Weighted clusters for the spin-1/2 XY model on the line graph of the quartz net, J = (−1, −1, −1), Δ = 0

Spins 1/2 sit on the infinite line graph of the quartz net (a site on each of its bonds, with two sites joined if those bonds meet). Its 3D cell has six sites (A1 to A6), and A6(1,0,1) is A6 shifted by (1,0,1) cells. Each cell's 18 bonds form three symmetry classes:
class 1, J₁ = −1: A1–A5, A1–A6(1,0,1), A2–A3, A2–A4, A3–A4(0,0,−1), A5–A6(1,0,0) (making chains)
class 2, J₂ = −1: A1–A4, A1–A4(1,1,0), A2–A5, A2–A5(−1,0,0), A3–A6, A3–A6(0,−1,0) (making chains)
class 3, J₃ = −1: A1–A2, A1–A3(1,1,1), A2–A6, A3–A5(−1,0,0), A4–A5, A4–A6(0,−1,1) (making chains)
H = Σ J (SˣᵢSˣⱼ + SʸᵢSʸⱼ + Δ SᶻᵢSᶻⱼ) counts each bond once, with Δ = 0 and ħ = 1. Bound the ground-state energy per site, e.

Bounds are rounded outwards (lower ones down, upper ones up). Unless stated otherwise, gaps and percentages come from the printed numbers.

Let t₁, t₂, t₃ be the means of ⟨SˣSˣ + SʸSʸ⟩ over each class and z₁, z₂, z₃ those of ⟨SᶻSᶻ⟩ over each class. Then e = −t₁ − t₂ − t₃. One bond splits by its total Sᶻ, with levels −0.5, 0.5, 0. Term by term, e ≥ −3 × 0.5 = −1.5000.

Any state bounds e from above. These repeat a unit along the given cell vectors, perhaps with commuting or disjoint gates on top, so that interval arithmetic can evaluate them on the infinite lattice.
optimized unit | repeated by | e ≤
six unentangled spins | (1,0,0) (0,1,0) (0,0,1) | −0.75 + 10⁻⁶
six spins with 18 commuting gates exp(−iθSᶻSᶻ), one a bond, in local axes | (1,0,0) (0,1,0) (0,0,1) | −0.7952
one 16-site and one 8-site cluster | (1,2,0) (1,1,−2) (1,0,0) | −0.7781
one 16-site and one 8-site cluster joined by five 4-site gates | (1,2,0) (1,1,−2) (1,0,0) | −0.7965

For Anderson's cluster bound, spread one cell's total couplings, −6 for t₁, −6 for t₂, −6 for t₃, 0 for z₁, 0 for z₂ and 0 for z₃, over the matching terms in a cluster, to make an operator W. Averaged over its symmetry copies, ⟨W⟩ = 6e in the ground state, so e ≥ λ/6 for its lowest eigenvalue λ. The weights can be tuned, and other terms added with weights that cancel over equivalent places, since neither changes that average. These are six of 50 clusters tried with tuned weights, each the best trade-off of bound and simplicity in its size range, except V, picked as a weaker contrast:
I, a triangle with two of its ten neighbours: A1, A2, A4, A5, A6(0,−1,1)
II, A1 with its six neighbours: A1, A5, A6(1,0,1), A4, A4(1,1,0), A2, A3(1,1,1)
III, A1 with its six neighbours and two further sites: A1, A5, A6(1,0,1), A4, A4(1,1,0), A2, A3(1,1,1), A3(0,0,1), A2(1,1,0)
IV, a class-3 bond with its eight neighbours and two further sites: A1, A2, A4, A5, A3, A6(1,0,1), A5(−1,0,0), A4(1,1,0), A6, A3(1,1,1), A3(0,0,1), A6(1,0,0)
V, a tetrahedron with eight of its twelve neighbours: A1, A2, A4, A5, A3, A3(0,0,1), A6(1,0,0), A6(1,0,1), A2(1,0,0), A5(−1,0,0), A1(−1,−1,0), A4(1,1,0)
VI, A1 with its six neighbours and seven further sites: A1, A5, A6(1,0,1), A2(1,0,0), A3(1,0,1), A4(1,0,0), A4, A4(1,1,0), A2, A3(1,1,1), A5(0,0,1), A6(1,0,0), A3(1,0,0), A2(1,0,1)

The table has certified lower bounds on e, with the number of free weights in brackets. The gap is from a row's best bound to the best trial state's energy, relative to that energy's magnitude, 0.7965.
cluster | sites | bonds by class | equal weights | tuned weights | added pair terms | added four-site terms | gap | seconds
I | 5 | 2+2+3 | −0.9367 | −0.9102 (8) | none free | −0.9101 (11) | 14% | <0.1
II | 7 | 4+4+4 | −0.8953 | −0.8625 (6) | none free | −0.8624 (9) | 8.3% | 0.2
III | 9 | 6+4+4 | −0.8832 | −0.8515 (8) | −0.8488 (14) | not run | 6.6% | 0.6
IV | 12 | 8+6+6 | −0.8786 | −0.8363 (16) | −0.8346 (30) | not run | 4.8% | 14
V | 12 | 6+6+6 | −0.8936 | −0.8552 (6) | −0.8552 (8) | not run | 7.4% | 1
VI | 14 | 10+8+8 | −0.8673 | −0.8317 (20) | −0.8289 (58) | not run | 4.1% | 46
On VI, tuned weights close 50% of the gap from −0.8673 and added pair terms 4.0%. The 9 sites of III beat the 12 of V by 0.0064.

Number the sites of III from 1 to 9. Each row's terms share its weight evenly.
for | terms | equal weight | mean in a ground state of that W | tuned weight
t₁ | 1–2, 1–3 | −2 | 0.265 | −4.5
t₁ | 4–6, 5–7 | −2 | 0.286 | 2.3
t₁ | 4–8, 5–9 | −2 | 0.300 | −3.8
t₂ | 1–4, 1–5 | −3 | 0.271 | −7.7
t₂ | 2–6, 3–7 | −3 | 0.337 | 1.7
t₃ | 1–6, 1–7 | −3 | 0.282 | −7.5
t₃ | 2–4, 3–5 | −3 | 0.309 | 1.5
z₁ | 1–2, 1–3 | 0 | −0.029 | 0
z₁ | 4–6, 5–7 | 0 | −0.041 | 3.1
z₁ | 4–8, 5–9 | 0 | −0.070 | −3.1
z₂ | 1–4, 1–5 | 0 | −0.040 | −2.2
z₂ | 2–6, 3–7 | 0 | −0.088 | 2.2
z₃ | 1–6, 1–7 | 0 | −0.046 | −2.7
z₃ | 2–4, 3–5 | 0 | −0.065 | 2.7
Equal weights let t₂ be 0.271 on 1–4 but 0.337 on the equivalent 2–6. Tuning gives these two terms the weights −3.9 and 0.85, and both means become 0.282 in a mixture of the tuned W's lowest states. For total Sᶻ = 1/2, 3/2, 5/2, 7/2, 9/2, W's lowest levels are −5.1090, −4.8577, −4.2074, −2.9015, 0.0000. With these rounded weights, interval Cholesky factorization proves W ≥ −5.1090, so e ≥ −0.8515.

That optimum still tells apart operators that the lattice makes equivalent. Added terms equalize the sets (a) and (b) in turn, each the best of up to four tried, using two of the six further free weights.
set | added terms | mean just before its turn | weight
(a) | SˣSˣ + SʸSʸ on 1–8, 1–9 | 0.244 | −2.67
(a) | SˣSˣ + SʸSʸ on 2–5, 3–4 | 0.263 | 2.67
(b) | Sᶻ₁Sᶻ₈, Sᶻ₁Sᶻ₉ | −0.010 | −1.93
(b) | Sᶻ₃Sᶻ₄, Sᶻ₂Sᶻ₅ | −0.001 | 1.93
The 14 earlier weights are now −6.7, 1.52, −0.82, −7.22, 1.22, −6.48, 0.48, −1.37, 2, −0.63, −1.61, 1.61, −0.76, 0.76. With this rounding, W ≥ −5.0940, so e ≥ −0.8490, a gain of 0.0025. With unrounded weights, the two steps bring 22% and 78% of the gain. The table's −0.8488 comes from a separate certificate, with all 14 free weights tuned to seven decimals.

The best lower bound is the table's entry for VI with added pair terms, whose certificate isn't printed. So −0.8289 ≤ e ≤ −0.7965, which is 0.0465 to 0.0789 below the unentangled state's −0.75. Quantum Monte Carlo on 1296 sites at temperature 1/40 gives an uncertified −0.7997 ± 0.0002, 90% of the way from the lower bound to the upper.
uncertified mean | optimum of cluster VI | best trial state | difference × coefficient in e
t₁ | 0.2745 | 0.2655 | 0.0090
t₂ | 0.2766 | 0.2656 | 0.0110
t₃ | 0.2778 | 0.2655 | 0.0123
z₁ | −0.0326 | −0.0266 | 0.0000
z₂ | −0.0324 | −0.0266 | 0.0000
z₃ | −0.0325 | −0.0266 | 0.0000
The last column adds up to 0.0323, which differs from cluster VI's gap of 0.0324 owing to rounding.

Retuning cluster IV, without added terms, at other values of Δ gives these bounds, beside some of its uncertified means:
Δ | e ≥ | z₁ | z₂ | z₃
−0.6 | −0.9030 | −0.04 | −0.04 | −0.04
−0.4 | −0.8797 | −0.04 | −0.04 | −0.04
−0.2 | −0.8575 | −0.04 | −0.04 | −0.04
0.2 | −0.8164 | −0.03 | −0.03 | −0.03
0.4 | −0.7977 | −0.03 | −0.03 | −0.03
0.8 | −0.7645 | −0.02 | −0.03 | −0.03
Used as a trial state at another Δ, the original ground state has energy e + (−z₁ − z₂ − z₃)(Δ), which can't be below that row's bound. Since e ≤ −0.7965, Δ = 0.8 gives z₁ + z₂ + z₃ ≤ (−0.7645 + 0.7965)/(−0.8) ≤ −0.040 and Δ = −0.6 gives z₁ + z₂ + z₃ ≥ (−0.9030 + 0.7965)/0.6 ≥ −0.178.